Weighted cluster bounds for the Emery model on the CuO₂ plane

Spin-½ holes move on an infinite two-dimensional lattice with sites A, B and C in each cell. A is copper, and the rest oxygen. Each cell's bonds, with the far end's cell offset in brackets, are A–B, A–C, B–A(1,0), C–A(0,1). Coordination numbers are 4 for A, and 2 for B and C.

  H = Σ_bonds [−t T_ij + V n_i n_j] + Σ_sites [U d_i + ε n_i],

with T_ij = Σ_σ (c†_iσ c_jσ + h.c.), n_i = n_i↑ + n_i↓ and d_i = n_i↑ n_i↓. Here t = 1 and V = 0.5; U = 6, ε = 0 on A; U = 4, ε = 2 on B and C. There are n = 4/9 holes per site, or 4/3 per cell, and e is the ground-state energy per site. How well do clusters of 2 to 8 sites bound e from below?

Bounds are rounded outwards (lower ones down, upper ones up), and levels are rounded down unless marked “about”. Unless stated otherwise, gaps and percentages come from the printed numbers.

Single bonds. Sharing each site's terms equally among its bonds writes H − μ Σ n_i, with μ = 1, as a sum of two-site operators h.
  4 per cell (1 = A, 2 = B): h = −T_12 + 0.5 n_1 n_2 + 1.5 d_1 + 2 d_2 − 0.25 n_1 + 0.5 n_2. Its covalent and two ionic singlets form [[0.75, −√2, −√2], [−√2, 1, 0], [−√2, 0, 3]]. With N = 0 to 4 holes the lowest levels are 0, 0.125 − 0.125√73 ≥ −0.9431, −0.8504, 3.125 − 0.125√89 ≥ 1.9457 and 6.
A cell has ⟨Σ n_i⟩ = 4/3, so e ≥ [4 × (−0.9431) + 1 × 4/3]/3 ≥ −0.8131.

Upper bounds come from trial states. Uncorrelated sites, filled at random so as to minimize just the on-site terms, have energy 1/3. A Hartree–Fock state in a tripled cell (local spins up to 0.34, hardly any net spin, densities that differ by up to 0.12 on equivalent sites) gives e ≤ −0.2127. Separate strips holding 11/12 of the bonds, in matrix-product states of bond dimension 120, give e ≤ −0.2453. A gap is the distance from a lower bound to −0.2453, relative to the energy 1/3 + 0.2453 ≈ 0.5786 gained over the uncorrelated sites.

Anderson's clusters. Averaging a ground state over the lattice's symmetries keeps its energy and gives equivalent terms equal means. The equivalent sites are B ~ C. So if a cluster operator h has the same total coefficient, for each type of term, as one cell of H − μ Σ n_i, then 3e − (4/3)μ = ⟨h⟩, which is at least the lowest level λ of h over all sectors of particle number and Sᶻ. Each bound has its own best μ, and a cluster's means refer to a mixture of the lowest states of h with the right density. The table gives the lower bound on e when each total is shared equally, and when the shares are optimized. Sites are named by position, so B10 is site B of cell (1,0).
row | sites | shape | bonds | largest sector | equal weights | optimized | gap | seconds
(a) | A00 B00 C00 | path | 2 | 9 | −0.6064 | −0.6064 | 62% | <0.1
(b) | A00 B00 A10 | path | 2 | 9 | −0.6044 | −0.6044 | 62% | <0.1
(c) | B01 C10 A11 B11 | star | 3 | 36 | −0.5486 | −0.5486 | 52% | <0.1
(d) | A00 B00 C00 A01 | path | 3 | 36 | −0.6190 | −0.5613 | 55% | <0.1
(e) | B01 C10 A11 B11 C11 | star | 4 | 100 | −0.5280 | −0.5280 | 49% | <0.1
(f) | A01 B01 C10 A11 B11 C11 | tree | 5 | 400 | −0.5240 | −0.4208 | 30% | 0.3
(g) | B00 B01 A10 B10 C10 A11 B11 | tree | 6 | 1225 | −0.4913 | −0.4400 | 34% | 0.7
(h) | A01 B01 A10 C10 A11 B11 C11 | tree | 6 | 1225 | −0.5008 | −0.3904 | 25% | 0.9
(i) | A00 B00 C00 A01 B01 A10 C10 A11 | 8-ring | 8 | 4900 | −0.4283 | −0.4283 | 32% | 1
(j) | A01 B01 A10 C10 A11 B11 C11 A12 | tree | 7 | 4900 | −0.4821 | −0.3708 | 22% | 8
With equal weights (d) loses to some smaller cluster. Optimized, (f) with 6 sites beats every equal-weight row. At equal size, optimized (j) beats (i) despite having fewer bonds.

Number the sites as listed, from 1. Row (d) has bonds 12 13 34. Its optimized weights, at μ = 1.1, round to
  h = −1.01 T_12 − 1.41 T_13 − 1.58 T_34 + 5.08 d_1 + 0.92 d_4 + 1.38 d_2 + 6.62 d_3 + 0.41 n_1 n_2 + 1.88 n_1 n_3 − 0.29 n_3 n_4 + 0.06 n_2 + 1.74 n_3 − 1.17 n_1 + 0.07 n_4.
With 0, 1, 2, … holes the lowest levels are about 0.00, −2.28, −3.150, −3.152, −2.75, −0.36, 3.06, 11.11, 23.40. The proved minimum gives e ≥ [−3.1524 + 1.1 × 4/3]/3 ≥ −0.5620. A separate certificate, not shown, has less rounded coefficients, and its own minimum over all particle numbers gives −0.5613.

Row (f) has bonds 12 24 34 45 46. Its optimized weights, at μ = 1.19, round to
  h = −1.38 T_12 − 1.57 T_24 − 1.05(T_34 + T_45 + T_46)/3 + 0.85 d_1 + 5.15 d_4 + 5.68 d_2 + 2.32(d_3 + d_5 + d_6)/3 − 1.27 n_1 n_2 + 0.03 n_2 n_4 + 3.24(n_3 n_4 + n_4 n_5 + n_4 n_6)/3 + 3.68 n_2 − 2.06(n_3 + n_5 + n_6)/3 + 0.46 n_1 − 1.65 n_4.
The levels are about 0.00, −2.34, −2.848, −2.850, −2.833, −2.852, −2.60, −2.28, −2.06, 0.02, 3.96, 12.11, 22.86. The proved minimum gives e ≥ [−2.8521 + 1.19 × 4/3]/3 ≥ −0.4219. A separate certificate with less rounded coefficients gives −0.4208.

Row (h) has bonds 12 25 34 45 56 57. In its certificate, at μ = 1.16, h is the sum over rows of the coefficient times the average of the operators.
operators | equal share | mean at equal shares (uncertified) | optimized coefficient, rounded
T_ij, total −4:
  T_12, T_34 | 1/3 | 0.80 | −1.54
  T_25, T_45 | 1/3 | 0.78 | −1.92
  T_56, T_57 | 1/3 | 0.83 | −0.54
d_i on A, total 6:
  d_1, d_3 | 2/3 | 0.01 | 0.98
  d_5 | 1/3 | 0.13 | 5.02
d_i on B and C, total 8:
  d_2, d_4 | 1/2 | 0.01 | 6.79
  d_6, d_7 | 1/2 | 0.004 | 1.21
n_i n_j, total 2:
  n_1 n_2, n_3 n_4 | 1/3 | 0.12 | −1.33
  n_2 n_5, n_4 n_5 | 1/3 | 0.20 | 1.33
  n_5 n_6, n_5 n_7 | 1/3 | 0.10 | 2
n_i on B and C, total 1.68:
  n_2, n_4 | 1/2 | 0.31 | 3.07
  n_6, n_7 | 1/2 | 0.21 | −1.39
n_i on A, total −1.16:
  n_1, n_3 | 2/3 | 0.78 | 0.52
  n_5 | 1/3 | 0.87 | −1.68
The levels are about 0.00, −2.29, −2.66, −2.718, −2.717, −2.720, −2.679, −2.50, −2.34, −1.44, −0.29, 2.32, 6.19, 12.68, 23.04. The proved minimum gives e ≥ [−2.7197 + 1.16 × 4/3]/3 ≥ −0.3911. A separate certificate with less rounded coefficients gives −0.3904. Equal weights let ⟨d_5⟩ exceed ⟨d_1⟩ by 0.12, and the optimum brings both to about 0.06.

Reweighting (h) gains 0.1104, or 43% of its gap at equal weights. By the unrounded bounds of separate runs, reweighting only d_i gives 35% of that gain, only n_i n_j gives 14%, only n_i gives 7% and only T_ij gives under 1%. Reweighting all but d_i gives 49%, all but n_i n_j gives 87%, all but n_i gives 65% and all but T_ij gives 79%.

The gap 0.1451 of (h) splits among the terms of H by the difference of their uncertified means:
term | coefficient per site | mean in the bound | in the best trial state | part of the gap
T_ij | −4/3 | 0.741 | 0.619 | 0.163
d_i on A | 2 | 0.058 | 0.055 | −0.006
d_i on B and C | 8/3 | 0.0073 | 0.0068 | −0.001
n_i n_j | 2/3 | 0.145 | 0.157 | 0.008
n_i on B and C | 4/3 | 0.274 | 0.260 | −0.019

Result: −0.3708 ≤ e ≤ −0.2453, a gap of 22%. The lower bound comes from row (j), by a separate certificate that is not shown. The best mean-field energy found, −0.2127, is too high by 0.0326 to 0.1581.